The ground-state spin of Fe₅Ni₂ as a three-bladed propeller of triangles

Sites 1, 2, 3, 6, 7 are Fe³⁺ (s = 5/2); sites 4, 5 are Ni²⁺ (s = 1). H = Σ J Sᵢ·Sⱼ over 9 bonds (model values, cm⁻¹):
J = 20 on 1–2, 1–3, 1–4, 1–5, 1–6, 1–7, 2–3, 4–5, 6–7
Without diagonalizing, which total spin from 1/2 to 29/2 has the least energy E(S)? M is the total Sᶻ.

Bounds are rounded outwards (lower ones down, upper ones up) unless marked “about”. Differences and the percentage come from the printed bounds.

Lieb–Mattis fails on the loop 1–2–3–1, with its 3 antiferromagnetic bonds. A best collinear state turns 2, 4, 5, 6 down and frustrates 1–3, 1–7, 4–5, for an energy −870 + 2×270 = −330 and |M| = 1/2. Others tie with it at |M| = 9/2 and 19/2.

S(A) sums the spins on the sites A, and a ⊗ b → c gives the sizes of two spins and of their sum. In a coupled state Sᵢ acts as gᵢS(A) (projection theorem), with g = 1 at first. Joining A to B adds the energy K times the product S(A)·S(B), where K = Σ J gᵢgⱼ over the bonds between them:
  Align S(4,5) to 2: g = 1/2, inner bonds 20×1 = 20.
  S₆ with S₇, 5/2 ⊗ 5/2 → 2: product (6 − 8.75 − 8.75)/2 = −5.75, K = 20, energy −115; g scales by 1/2 and 1/2.
  S₂ with S₃, 5/2 ⊗ 5/2 → 2: product (6 − 8.75 − 8.75)/2 = −5.75, K = 20, energy −115; g scales by 1/2 and 1/2.
  S(2,3) with S(4,5), 2 ⊗ 2 → 4: product (20 − 6 − 6)/2 = 4, K = 0, energy 0; g scales by 1/2 and 1/2.
  S(2,3,4,5) with S(6,7), 4 ⊗ 2 → 6: product (42 − 20 − 6)/2 = 8, K = 0, energy 0; g scales by (20 + 8)/42 = 2/3 and 1/3.
  S₁ with S(2…7), 5/2 ⊗ 6 → 7/2: product (15.75 − 8.75 − 42)/2 = −17.5, K = 6×20×(1/6) = 20, energy −350.
So min E ≤ 20 − 2×115 − 350 = −560, with S = 7/2. DMRG finds nothing lower, which leaves E(7/2) ≤ −560. Any sector with a lower bound above that is out.

Split H − 65M into solvable pieces, whose minima add up to a lower bound. M′ is a piece's own M:
  6 S₂·S₃ − 30M′ is least at 5/2 ⊗ 5/2 → 4: 6×1.25 − 30×4 = −112.5; likewise S₆·S₇
  6 S₄·S₅ − 12M′ is least at 1 ⊗ 1 → 1: 6×(−1) − 12×1 = −18
  6 S₁·S(2…7) is least at 5/2 ⊗ 12 → 19/2: 6×(−32.5) = −195
  7 S(1,2,3)² − 35M′ is least at spin 3/2: 7×3.75 − 35×(3/2) = −26.25; likewise S(1,6,7)²
  7 S(1,4,5)² is least at spin 1/2: 7×0.75 = 5.25
Bonds in several pieces get their full J: 14 + 6 = 20 on 1–2, 1–4, 2–3, 4–5 (and bonds equivalent by symmetry). The pieces' fields total 2×35 = 70 on 1; 35 + 30 = 65 on 2, 3, 6, 7; 12 on 4, 5. The field missing or in excess on single spins costs at most 5×(5/2) + 2×53×1 = 118.5. Subtract the squares' s(s+1) terms, 456.75. The sum is −2×112.5 − 18 − 195 − 2×26.25 + 5.25 − 118.5 − 456.75 = −1060.5, so at M = S, E(S) ≥ −1060.5 + 65S. That reaches −560 at S ≈ 7.70, and excludes S ≥ 17/2.

A moment bound minimizes ⟨H⟩ requiring only ⟨O†O⟩ ≥ 0 for spin polynomials O of a given degree (at degree 3, scalars and vectors on connected sites), and that S² acts as S(S+1) in the moments used. Optimality adds two facts about a sector's lowest state: ⟨[H, Sᵢ·Sⱼ×Sₖ]⟩ = 0, and ⟨[O, [H, O]]⟩ ≥ 0 for O = Σ c Sᵢ·Sⱼ. Certified bounds on E(S) (costs are for S = 7/2), with a dash where one wasn't run:
S | multiplets | degree 1 (6 moments, <0.1 s) ≥ | degree 2 (45, <0.1 s) ≥ | + optimality (45, 0.1 s) ≥ | + degree 3 (120, 0.4 s) ≥ | trial ≤
1/2 | 369 | −567.49 | −530.21 | – | – | –
3/2 | 684 | −599.71 | −547.41 | – | – | –
5/2 | 901 | −623.34 | −557.43 | −557.43 | −555.01 | −549.99
7/2 | 996 | −639.86 | −560.51 | −560.51 | −560.01 | −560.00
9/2 | 975 | −649.55 | −555.10 | −555.10 | −555.01 | −549.99
11/2 | 864 | −652.15 | −540.01 | – | – | –
13/2 | 699 | −645.19 | −515.01 | – | – | –
15/2 | 516 | −628.18 | −480.01 | – | – | –
The spins not listed are already excluded.

Degree 1 removes none; degree 2 removes S = 1/2, 3/2, 5/2 and 9/2 to 15/2. E(7/2) is enclosed to 0.01 cm⁻¹ (0.0018% of 560). So the ground state has S = 7/2, and not the collinear 1/2, 9/2 or 19/2. The lowest level of another spin lies between −555.01 + 560 = 4.99 and −549.99 + 560.01 = 10.02 cm⁻¹ higher. In H − hM, no higher spin crosses before h = −555.01 + 560 = 4.99 cm⁻¹, about 5.3 T at g = 2 (0.9337 cm⁻¹ per tesla).

Uncertified mean ⟨Sᶻᵢ⟩ at M = S = 7/2 in the last relaxation (trial state in brackets): −1.94 (−1.94) on {1}, 0.91 (0.91) on {2,3,6,7}, 0.91 (0.91) on {4,5}. Over all sites they add up to M, apart from rounding.